# Selected configuration interaction with a rigorous bound on everything left out: 6 electrons in 5 orbitals of the acetaldehyde enolate with its H4–C1–C2–O dihedral at 160°

The acetaldehyde enolate (C₂H₃O⁻, SMILES C=C[O-], with its heavy atoms numbered from the left), turned about its C1–C2 bond so that the dihedral H4–C1–C2–O is 160° (from 180°). Bond lengths in Å: C1–C2 1.35; C2–O 1.26. We keep 6 electrons in 5 localized RHF/6-31G* orbitals, and freeze the other 18. Filled in the mean field: 1 = σ(C1–C2), 2 = π(C2–O), 3 = π(C1–C2). Empty: 4 = π*(C1–C2–O), 5 = σ*(C1–C2). The exchange integrals (pq|pq) listed below are rounded up, to keep the repulsion positive.

H = Σ h_pq E_pq + ½ Σ (pq|rs) (E_pq E_rs − δ_qr E_ps), where E_pq = a†_p↑ a_q↑ + a†_p↓ a_q↓. It is defined by these rounded integrals, in units of 10 millihartree, with h_pq = h_qp and (pq|rs) = (qp|rs) = (rs|pq). Any others are zero.
h11 = −295, h22 = −200, h33 = −205, h44 = −187, h55 = −167, h13 = −1, h15 = 5, h23 = −12, h24 = 10, h25 = −1, h34 = 10
(11|11) = 77, (11|22) = 32, (11|33) = 51, (11|44) = 49, (11|55) = 68, (22|22) = 65, (22|33) = 27, (22|44) = 42, (22|55) = 33, (33|33) = 46, (33|44) = 41, (33|55) = 49, (44|44) = 49, (44|55) = 50, (55|55) = 66
(12|12) = 1, (13|13) = 7, (14|14) = 3, (15|15) = 15, (23|23) = 2, (24|24) = 9, (25|25) = 1, (34|34) = 10, (35|35) = 3, (45|45) = 4
(11|15) = −1, (11|23) = 2, (11|24) = −7, (11|34) = −1, (22|15) = −5, (22|24) = 12, (22|34) = −7, (33|15) = 4, (33|24) = −6, (33|34) = 4, (44|15) = −5, (44|23) = 2, (44|24) = −3, (44|34) = −5, (55|15) = −1, (55|23) = 2, (55|24) = −7
(12|13) = 1, (12|14) = −1, (12|35) = −1, (12|45) = 1, (13|14) = −1, (13|25) = −1, (13|35) = 1, (13|45) = 4, (14|25) = 1, (14|35) = 2, (14|45) = −1, (15|23) = −3, (15|24) = 1, (15|34) = 9, (23|24) = −2, (23|34) = −3, (25|45) = −1

Proved bounds are rounded outwards, and the gaps between them come from the printed numbers. Means, estimates and other approximate numbers below are rounded one at a time, so a list of them can miss its exact total in the last digit, and one that shows as zero may just be small.

Let E be the lowest energy of 6 electrons with total spin 0. Diagonalizing H among a few configurations gives an upper bound, and second-order perturbation theory estimates what the others add. The aim is to turn that estimate into a lower bound, without using any matrix element between two of the others. Write n1 = E_11, T12 = E_12 + E_21 and so on.

## A cheap bound that depends only on the occupations

Let δn = n − (2, 2, 2, 0, 0), and let X_pq be δn_p for p = q and T_pq for p < q. Let W = ½ Σ (pq|rs) X_pq X_rs, summed over p ≤ q and r ≤ s. Then H − W is a one-electron operator, which is h plus the mean field's Hartree potential, less its Hartree energy and the self-interaction ½ Σ (pr|rq) E_pq:
H − W = −833 − 26.5 δn1 + 9 δn2 + 9 δn3 + 39.5 δn4 + 88.5 δn5 − T13 + 2 T15 − 8.5 T23 + 6 T24 − T25 + 4 T34
Completing the square on each T in W leaves a screened repulsion between the δn alone. Rounded, with its diagonal lowered until an exact Cholesky factorization shows that W − W′ is a sum of squares, it is
W′ = 35 δn1² + 21.5 δn2² + 19.5 δn3² + 22 δn4² + 29.5 δn5² + 41 δn1 δn2 + 47 δn1 δn3 + 46 δn1 δn4 + 62 δn1 δn5 + 38 δn2 δn3 + 43 δn2 δn4 + 42 δn2 δn5 + 41 δn3 δn4 + 44 δn3 δn5 + 48 δn4 δn5
Squaring a_p ± a_q and its adjoint shows that ±T_pq is at most n_p + n_q, at most 4 − n_p − n_q, and so at most 2. Bound each T in H − W by the first of these if the mean field puts fewer than two electrons in p and q, by the second if it puts more, and otherwise by 2. Then H ≥ M, where
M = −859 − 25.5 δn1 + 17.5 δn2 + 18.5 δn3 + 39.5 δn4 + 88.5 δn5 + W′

From here on, write the occupations in a row, and measure energies from that of the mean-field determinant 22200, which is −792. M is −67 there, so it is a poor bound by itself. But it is positive for most occupations, and only six of the 45 ways to occupy the orbitals with this spin have M ≤ 0:
22200: −67, 22110: −45.5, 22020: −23, 21210: −44.5, 21120: −25, 20220: −21

## Completing the square on the coupling

Let P project on some chosen occupations, with all their spin couplings, and Q on the rest. Take an energy L below the M of all the rest, and let D = Q (M − L) Q and C = Q H P. Then
H − L = (D + C)† D⁻¹ (D + C) + Q (H − M) Q + [P (H − L) P − C† D⁻¹ C].
The first two terms are nonnegative, so E ≥ L whenever the small matrix in brackets is. That matrix is second-order perturbation theory, with M in its denominators in place of the true energies. In each round below, the matrix in brackets was checked to be positive in exact arithmetic, and the upper bound, which is the lowest eigenvalue of PHP rounded up, was checked too. We stop if the two bounds differ by less than 1 millihartree plus 12% of the upper bound's size. Start with P as the occupations just listed.

## Round 1

P has six states. The upper bound is −1.99, and the highest L that works is −6.49. The lowest eigenvector x of the matrix in brackets has its main weights of about 0.98 on 22200.
For the main occupations outside P, the table shows the length v of the part of Hx that has them, the mean energy H̄ of that part, and how much it lowers the energy of x in perturbation theory and in the bound. The table has up to ten of them, those for which its last column is largest.

| occupations | v | H̄ | M | v²/(H̄ − L) | v²/(M − L) |
| --- | --- | --- | --- | --- | --- |
| 22002 | 2.59 | 174.0 | 93 | 0.04 | 0.07 |
| 21201 | 1.40 | 103.0 | 13 | 0.02 | 0.10 |
| 12111 | 15.88 | 182.4 | 76 | 1.34 | 3.06 |
| 12021 | 0.86 | 222.0 | 103.5 | 0.00 | 0.01 |
| 11211 | 1.84 | 157.0 | 73 | 0.02 | 0.04 |
| 11121 | 1.14 | 208.2 | 97.5 | 0.01 | 0.01 |
| 02220 | 2.15 | 166.0 | 107 | 0.03 | 0.04 |
| 02202 | 14.84 | 249.0 | 171 | 0.86 | 1.24 |
| 02112 | 1.19 | 296.0 | 202.5 | 0.00 | 0.01 |
| 02022 | 1.42 | 336.0 | 235 | 0.01 | 0.01 |

Summed over everything outside P, with unrounded values, the energy of x is lowered by about 2.33 in perturbation theory and by 4.60 in the bound.
In the table, the difference is largest for 12111 and 02202, so move those into P.

## Round 2

P has nine states. The upper bound is −4.03, and the highest L that works is −4.47. The lowest eigenvector x of the matrix in brackets has its main weights of about 0.97 on 22200.

Summed over everything outside P, with unrounded values, the energy of x is lowered by about 0.20 in perturbation theory and by 0.43 in the bound.
The two bounds are now close, so stop here.

## Result

So −796.47 ≤ E ≤ −796.03 is proved for this Hamiltonian. The window is 0.44 wide (about 4.4 millihartree), against the 4.03 by which the upper bound lies below the mean-field determinant. Diagonalizing in floating point gives E ≈ −796.23, which isn't part of the proof.

# The same method for 6 electrons in 5 orbitals of the acetaldehyde enolate with its H4–C1–C2–O dihedral at 115°

The acetaldehyde enolate (C₂H₃O⁻, SMILES C=C[O-], with its heavy atoms numbered from the left), turned about its C1–C2 bond so that the dihedral H4–C1–C2–O is 115° (from 180°). Bond lengths in Å: C1–C2 1.35; C2–O 1.26. We keep 6 electrons in 5 localized RHF/6-31G* orbitals, and freeze the other 18. Filled in the mean field: 1 = σ(C1–C2), 2 = π(C2–O), 3 = π(C1–C2). Empty: 4 = π*(C1–C2–O), 5 = σ*(C1–C2). The exchange integrals (pq|pq) listed below are rounded up, to keep the repulsion positive.

H = Σ h_pq E_pq + ½ Σ (pq|rs) (E_pq E_rs − δ_qr E_ps), where E_pq = a†_p↑ a_q↑ + a†_p↓ a_q↓. It is defined by these rounded integrals, in millihartree, with h_pq = h_qp and (pq|rs) = (qp|rs) = (rs|pq). Any others are zero.
h11 = −2963, h22 = −2014, h33 = −1968, h44 = −1889, h55 = −1674, h12 = 7, h13 = −25, h14 = −5, h15 = 27, h23 = −86, h24 = 131, h25 = −10, h34 = 54, h35 = 14, h45 = −8
(11|11) = 768, (11|22) = 333, (11|33) = 491, (11|44) = 484, (11|55) = 680, (22|22) = 609, (22|33) = 259, (22|44) = 460, (22|55) = 339, (33|33) = 477, (33|44) = 362, (33|55) = 478, (44|44) = 515, (44|55) = 482, (55|55) = 659
(12|12) = 8, (13|13) = 54, (14|14) = 29, (15|15) = 143, (23|23) = 9, (24|24) = 115, (25|25) = 6, (34|34) = 59, (35|35) = 27, (45|45) = 33
(11|12) = 2, (11|13) = 2, (11|14) = 2, (11|15) = −14, (11|23) = 23, (11|24) = −85, (11|25) = 5, (11|34) = −5, (11|35) = −5, (11|45) = 3, (22|12) = −4, (22|13) = 13, (22|14) = −1, (22|15) = −57, (22|23) = −9, (22|24) = 112, (22|25) = −4, (22|34) = −68, (22|45) = −1, (33|12) = 2, (33|13) = −2, (33|14) = 1, (33|15) = 57, (33|23) = 1, (33|24) = −48, (33|25) = 3, (33|34) = 57, (33|35) = −6, (33|45) = 2, (44|12) = 1, (44|13) = 6, (44|14) = −3, (44|15) = −71, (44|23) = 19, (44|24) = −26, (44|25) = −1, (44|34) = −58, (44|35) = −2, (44|45) = 3, (55|12) = 2, (55|13) = 1, (55|14) = 2, (55|15) = −5, (55|23) = 19, (55|24) = −78, (55|25) = 4, (55|34) = 3, (55|35) = −5, (55|45) = 2
(12|13) = 6, (12|14) = −13, (12|15) = 2, (12|23) = 1, (12|24) = −1, (12|25) = −5, (12|35) = −5, (12|45) = 12, (13|14) = −8, (13|15) = −2, (13|23) = 1, (13|24) = 4, (13|25) = −8, (13|34) = −1, (13|35) = 19, (13|45) = 29, (14|15) = 2, (14|23) = −1, (14|25) = 10, (14|34) = 2, (14|35) = 16, (14|45) = −21, (15|23) = −17, (15|24) = 21, (15|25) = 1, (15|34) = 67, (15|35) = −1, (15|45) = 2, (23|24) = −26, (23|34) = −12, (23|45) = 1, (24|25) = −3, (24|34) = 3, (24|35) = 1, (24|45) = −1, (25|34) = 2, (25|35) = 2, (25|45) = −11, (34|35) = −1, (35|45) = 2

Let E be the lowest energy of 6 electrons with total spin 0.

## A cheap bound that depends only on the occupations

Let δn = n − (2, 2, 2, 0, 0), and let X_pq be δn_p for p = q and T_pq for p < q. Let W = ½ Σ (pq|rs) X_pq X_rs, summed over p ≤ q and r ≤ s. Then H − W is a one-electron operator, which is h plus the mean field's Hartree potential, less its Hartree energy and the self-interaction ½ Σ (pr|rq) E_pq:
H − W = −8225 − 280 δn1 + 14.5 δn2 + 173 δn3 + 347.5 δn4 + 886 δn5 + 7 T12 − 0.5 T14 + 12 T15 − 57.5 T23 + 64 T24 − 2.5 T25 + 38.5 T34 − 1.5 T35 − 1.5 T45
Completing the square on each T in W leaves a screened repulsion between the δn alone. Rounded, with its diagonal lowered until an exact Cholesky factorization shows that W − W′ is a sum of squares, it is
W′ = 338.5 δn1² + 196.5 δn2² + 196.5 δn3² + 222 δn4² + 294 δn5² + 397 δn1 δn2 + 448 δn1 δn3 + 448 δn1 δn4 + 602 δn1 δn5 + 370 δn2 δn3 + 405 δn2 δn4 + 410 δn2 δn5 + 402 δn3 δn4 + 432 δn3 δn5 + 459 δn4 δn5
Squaring a_p ± a_q and its adjoint shows that ±T_pq is at most n_p + n_q, at most 4 − n_p − n_q, and so at most 2. Bound each T in H − W by the first of these if the mean field puts fewer than two electrons in p and q, by the second if it puts more, and otherwise by 2. Then H ≥ M, where
M = −8463 − 273 δn1 + 79 δn2 + 230.5 δn3 + 346 δn4 + 884.5 δn5 + W′

From here on, write the occupations in a row, and measure energies from that of the mean-field determinant 22200, which is −7846. M is −617 there, so it is a poor bound by itself. But it is positive for most occupations, and only six of the 45 ways to occupy the orbitals with this spin have M ≤ 0:
22200: −617, 22110: −485, 22020: −320, 21210: −336.5, 21120: −197.5, 20220: −29

## Completing the square on the coupling

In each round below, the matrix in brackets was checked to be positive in exact arithmetic, and the upper bound, which is the lowest eigenvalue of PHP rounded up, was checked too. Start with P as the occupations just listed.

## Round 1

P has six states. The upper bound is −17.7, and the highest L that works is −50.4. The lowest eigenvector x of the matrix in brackets has its main weights of about 0.98 on 22200.

| occupations | v | H̄ | M | v²/(H̄ − L) | v²/(M − L) |
| --- | --- | --- | --- | --- | --- |
| 22002 | 24.1 | 1674 | 925 | 0.3 | 0.6 |
| 12201 | 11.2 | 1359 | 571 | 0.1 | 0.2 |
| 12111 | 126.8 | 1679 | 730 | 9.3 | 20.6 |
| 12021 | 11.8 | 2160 | 922 | 0.1 | 0.1 |
| 11211 | 33.8 | 1747 | 849.5 | 0.6 | 1.3 |
| 11121 | 11.9 | 1988 | 1015.5 | 0.1 | 0.1 |
| 02220 | 22.6 | 1663 | 1071 | 0.3 | 0.5 |
| 02202 | 141.2 | 2499 | 1820 | 7.8 | 10.7 |
| 02112 | 12.1 | 2820 | 2006 | 0.1 | 0.1 |
| 00222 | 15.5 | 3485 | 2400 | 0.1 | 0.1 |

Summed over everything outside P, with unrounded values, the energy of x is lowered by about 18.8 in perturbation theory and by 34.5 in the bound.
In the table, the difference is largest for 12111 and 02202, so move those into P.

## Round 2

P has nine states. The upper bound is −33.0, and the highest L that works is −37.2. The lowest eigenvector x of the matrix in brackets has its main weights of about 0.97 on 22200.

Summed over everything outside P, with unrounded values, the energy of x is lowered by about 2.2 in perturbation theory and by 4.2 in the bound.
The two bounds are now close, so stop here.

## Result

So −7883.2 ≤ E ≤ −7879.0 is proved for this Hamiltonian. The window is 4.2 millihartree wide, against the 33 by which the upper bound lies below the mean-field determinant. Diagonalizing in floating point gives E ≈ −7881.2, which isn't part of the proof.

# The same method for 6 electrons in 5 orbitals of the acetaldehyde enolate with its H4–C1–C2–O dihedral at 95°

The acetaldehyde enolate (C₂H₃O⁻, SMILES C=C[O-], with its heavy atoms numbered from the left), turned about its C1–C2 bond so that the dihedral H4–C1–C2–O is 95° (from 180°). Bond lengths in Å: C1–C2 1.35; C2–O 1.26. We keep 6 electrons in 5 localized RHF/6-31G* orbitals, and freeze the other 18. Filled in the mean field: 1 = σ(C1–C2), 2 = π(C2–O), 3 = p(C1). Empty: 4 = π*(C2–O), 5 = σ*(C1–C2). The exchange integrals (pq|pq) listed below are rounded up, to keep the repulsion positive.

H = Σ h_pq E_pq + ½ Σ (pq|rs) (E_pq E_rs − δ_qr E_ps), where E_pq = a†_p↑ a_q↑ + a†_p↓ a_q↓. It is defined by these rounded integrals, in units of 5 millihartree, with h_pq = h_qp and (pq|rs) = (qp|rs) = (rs|pq). Any others are zero.
h11 = −593, h22 = −403, h33 = −385, h44 = −380, h55 = −335, h13 = −7, h15 = 1, h23 = −5, h24 = −31, h25 = −1, h34 = −2, h35 = 3
(11|11) = 154, (11|22) = 69, (11|33) = 96, (11|44) = 95, (11|55) = 136, (22|22) = 118, (22|33) = 49, (22|44) = 99, (22|55) = 69, (33|33) = 100, (33|44) = 62, (33|55) = 95, (44|44) = 110, (44|55) = 93, (55|55) = 132
(12|12) = 2, (13|13) = 10, (14|14) = 7, (15|15) = 29, (23|23) = 1, (24|24) = 28, (25|25) = 2, (34|34) = 2, (35|35) = 6, (45|45) = 6
(11|13) = 1, (11|15) = −3, (11|23) = 2, (11|24) = 19, (11|35) = −1, (22|13) = 3, (22|15) = −12, (22|23) = −1, (22|24) = −21, (22|34) = 4, (33|15) = 15, (33|24) = 8, (33|34) = −4, (33|35) = −1, (44|13) = 1, (44|15) = −19, (44|23) = 1, (44|24) = 4, (44|34) = 4, (44|35) = −1, (55|23) = 1, (55|24) = 17, (55|35) = −1
(12|14) = 3, (12|25) = −1, (12|45) = −3, (13|15) = −1, (13|24) = −1, (13|35) = 5, (13|45) = −2, (14|25) = −2, (14|35) = −1, (14|45) = −5, (15|23) = −1, (15|24) = −6, (15|34) = −4, (23|24) = 2, (25|45) = 2

Let E be the lowest energy of 6 electrons with total spin 0.

## A cheap bound that depends only on the occupations

Let δn = n − (2, 2, 2, 0, 0), and let X_pq be δn_p for p = q and T_pq for p < q. Let W = ½ Σ (pq|rs) X_pq X_rs, summed over p ≤ q and r ≤ s. Then H − W is a one-electron operator, which is h plus the mean field's Hartree potential, less its Hartree energy and the self-interaction ½ Σ (pr|rq) E_pq:
H − W = −1634 − 56 δn1 − 6.5 δn2 + 45.5 δn3 + 55.5 δn4 + 177.5 δn5 + 0.5 T13 + 3 T15 − 2.5 T23 − 13 T24 − T25 − 3 T34 + 0.5 T35
Completing the square on each T in W leaves a screened repulsion between the δn alone. Rounded, with its diagonal lowered until an exact Cholesky factorization shows that W − W′ is a sum of squares, it is
W′ = 68.5 δn1² + 44 δn2² + 41.5 δn3² + 47 δn4² + 59.5 δn5² + 82 δn1 δn2 + 89 δn1 δn3 + 91 δn1 δn4 + 123 δn1 δn5 + 66 δn2 δn3 + 89 δn2 δn4 + 82 δn2 δn5 + 72 δn3 δn4 + 87 δn3 δn5 + 91 δn4 δn5
Squaring a_p ± a_q and its adjoint shows that ±T_pq is at most n_p + n_q, at most 4 − n_p − n_q, and so at most 2. Bound each T in H − W by the first of these if the mean field puts fewer than two electrons in p and q, by the second if it puts more, and otherwise by 2. Then H ≥ M, where
M = −1675 − 55.5 δn1 − 4 δn2 + 48.5 δn3 + 55.5 δn4 + 177.5 δn5 + W′

From here on, write the occupations in a row, and measure energies from that of the mean-field determinant 22200, which is −1560. M is −115 there, so it is a poor bound by itself. But it is positive for most occupations, and only five of the 45 ways to occupy the orbitals with this spin have M ≤ 0:
22200: −115, 22110: −91.5, 22020: −35, 21210: −53.5, 21120: −31

## Completing the square on the coupling

In each round below, the matrix in brackets was checked to be positive in exact arithmetic, and the upper bound, which is the lowest eigenvalue of PHP rounded up, was checked too. Start with P as the occupations just listed.

## Round 1

P has five states. The upper bound is −0.04, and the highest L that works is −28.78. The lowest eigenvector x of the matrix in brackets has its main weights of about 0.94 on 22200 and 0.06 on 21210.

| occupations | v | H̄ | M | v²/(H̄ − L) | v²/(M − L) |
| --- | --- | --- | --- | --- | --- |
| 22101 | 1.37 | 151.0 | 28 | 0.01 | 0.03 |
| 22002 | 5.81 | 332.0 | 199 | 0.09 | 0.15 |
| 20220 | 35.38 | 182.0 | 12 | 5.94 | 30.70 |
| 12201 | 2.05 | 271.0 | 123 | 0.01 | 0.03 |
| 12111 | 5.89 | 310.7 | 148.5 | 0.10 | 0.20 |
| 11211 | 12.29 | 359.6 | 184.5 | 0.39 | 0.71 |
| 10221 | 2.41 | 450.0 | 250 | 0.01 | 0.02 |
| 02220 | 5.75 | 330.0 | 205 | 0.09 | 0.14 |
| 02202 | 28.15 | 498.0 | 371 | 1.50 | 1.98 |
| 01212 | 6.96 | 599.0 | 432.5 | 0.08 | 0.11 |

Summed over everything outside P, with unrounded values, the energy of x is lowered by about 8.26 in perturbation theory and by 34.10 in the bound.
In the table, the difference is largest for 20220, so move that into P.

## Round 2

P has six states. The upper bound is −4.63, and the highest L that works is −8.18. The lowest eigenvector x of the matrix in brackets has its main weights of about 0.97 on 22200 and 0.02 on 20220.

| occupations | v | H̄ | M | v²/(H̄ − L) | v²/(M − L) |
| --- | --- | --- | --- | --- | --- |
| 22101 | 1.39 | 151.0 | 28 | 0.01 | 0.05 |
| 22002 | 5.85 | 332.0 | 199 | 0.10 | 0.17 |
| 21201 | 1.39 | 215.0 | 88 | 0.01 | 0.02 |
| 12111 | 8.78 | 310.7 | 148.5 | 0.24 | 0.49 |
| 11211 | 9.95 | 352.8 | 184.5 | 0.27 | 0.51 |
| 10221 | 1.59 | 450.0 | 250 | 0.01 | 0.01 |
| 02220 | 6.21 | 330.0 | 205 | 0.11 | 0.18 |
| 02202 | 28.56 | 498.0 | 371 | 1.61 | 2.15 |
| 01212 | 1.82 | 599.0 | 432.5 | 0.01 | 0.01 |
| 00222 | 4.51 | 674.0 | 498 | 0.03 | 0.04 |

Summed over everything outside P, with unrounded values, the energy of x is lowered by about 2.42 in perturbation theory and by 3.66 in the bound.
In the table, the difference is largest for 12111, 11211 and 02202, so move those into P.

## Round 3

P has eleven states. The upper bound is −6.66, and the highest L that works is −7.19. The lowest eigenvector x of the matrix in brackets has its main weights of about 0.97 on 22200 and 0.03 on 20220.

Summed over everything outside P, with unrounded values, the energy of x is lowered by about 0.31 in perturbation theory and by 0.53 in the bound.
The two bounds are now close, so stop here.

## Result

So −1567.19 ≤ E ≤ −1566.66 is proved for this Hamiltonian. The window is 0.53 wide (about 2.6 millihartree), against the 6.66 by which the upper bound lies below the mean-field determinant. Diagonalizing in floating point gives E ≈ −1566.97, which isn't part of the proof.